Closed-walk bounds for the Γ-matrix Kitaev model on a five-coordinated trigonal net, K = (1, 2, 3)

Spins 3/2, each with five anticommuting Hermitian matrices Γ that square to 1, sit on an infinite five-coordinated trigonal net. Its 3D cell has six sites (A1 to A6), and A2(0,1,0) is A2 shifted by (0,1,0) cells. Each cell's 15 bonds form three symmetry classes:
class 1, K₁ = 1: A1–A2, A1–A2(0,1,0), A3–A6, A3–A6(1,0,0), A4–A5, A4–A5(1,1,0) (making chains)
class 2, K₂ = 2: A1–A5(0,1,−1), A2–A6(0,0,1), A3–A4 (making dimers)
class 3, K₃ = 3: A1–A4(−1,0,0), A1–A6, A2–A3, A2–A5, A3–A5(0,0,−1), A4–A6(1,0,1) (making chains)
A site uses a different Γ for each of its bonds in H = Σ K ΓᵢΓⱼ. Bound the ground-state energy per site, e, without assuming a flux sector.

Bounds are rounded outwards (lower ones down, upper ones up). Gaps come from the printed bounds.

Kitaev's mapping turns H into free Majorana fermions with conserved bond signs uᵢⱼ = −uⱼᵢ = ±1. For the best signs, e = −⟨|ε|⟩/2, averaged over the eigenvalues ε of Mᵢⱼ = iKuᵢⱼ. Row sums show |ε| ≤ 10. The moments μₙ = ⟨εⁿ⟩ count closed walks, and odd loops cancel against their reverses. Let w₁, w₂ be the mean product of iu around these loops, from −1 (π flux) to 1:
w₁: A2–A3–A4–A5, six squares a cell
w₂: A1–A2–A3–A6, three squares a cell
With ΣK² = 24 at A1,
  μ₂ = 24
  μ₄ = 972 + 144w₁ + 36w₂
  μ₆ = 46248 + 15768w₁ + 4104w₂ + 3726v
where −1 ≤ v ≤ 1 averages the 33 further loops a cell that 6 steps can trace.

Cauchy–Schwarz gives e ≥ −√μ₂/2 ≥ −2.4495. An even polynomial that touches t = |ε| from above at 4 and 6 uses more:
  71424 + 9328t² − 128t⁴ + t⁶ − 48000t = (t − 4)²(t − 6)²(124 + 20t + t²) ≥ 0.
Averaging gives 48000⟨|ε|⟩ ≤ 217128 − 2664w₁ − 504w₂ + 3726v, which is at most 224022, at w₁ = −1, w₂ = −1 and v = 1. So e ≥ −37337/16000 > −2.3336.

For a trial sector, take u = 1 along each bond as listed, but −1 on A1–A2, A3–A6, A1–A4(−1,0,0), A4–A6(1,0,1), A2(0,1,0)–A6(0,1,1), A1(0,1,0)–A4(−1,1,0) and A4(0,1,0)–A6(1,1,1), repeated by (1,2,0), (1,0,0) and (0,0,1). Then w₁ = −1 and w₂ = −1, and this sector has μ₄ = 792 and μ₆ = 29238. Hölder's inequality gives e ≤ −√(μ₂³/μ₄)/2 ≤ −2.0889, and polynomials under |ε| of degree 8 and 32 give −2.2291 and −2.2847. An uncertified band sum is −2.2869.

Any even polynomial above |ε| on [0, 10] bounds e from below once every loop is given its worst flux. A linear program picks one of each degree, and Sturm's theorem checks it. The last two columns describe the uncertified optimum, and like the gap they use the loop relations.
degree | loop types | e ≥ | with loop relations | relative gap to −2.2847 | touches at t | w₁, w₂
2 | 0 | −2.4495 | −2.4495 | 7.2% | 4.9 | –
4 | 2 | −2.3973 | −2.3973 | 4.9% | 4.6, 10.0 | −1, −1
6 | 8 | −2.3285 | −2.3154 | 1.3% | 3.0, 6.2 | −1, −1
8 | 45 | −2.3285 | −2.3108 | 1.1% | 2.9, 6.1, 10.0 | −1, −1
10 | 385 | −2.3285 | −2.2995 | 0.65% | 2.5, 5.5, 7.0 | −0.97, −0.97
The 12404 loop relations at degree 10 are among the linear inequalities that follow when two loops' signs fix that of a third.

The best lower bound is the table's entry for degree 10 with loop relations, from a separate polynomial that isn't printed. So −2.2995 ≤ e ≤ −2.2847. At degree 10 with the loop relations, w₁ ≥ −0.72 would force e ≥ −2.2842, so over 86% of those squares have π flux; and w₂ ≥ −0.54 would force e ≥ −2.2846, so over 77% of those squares have π flux.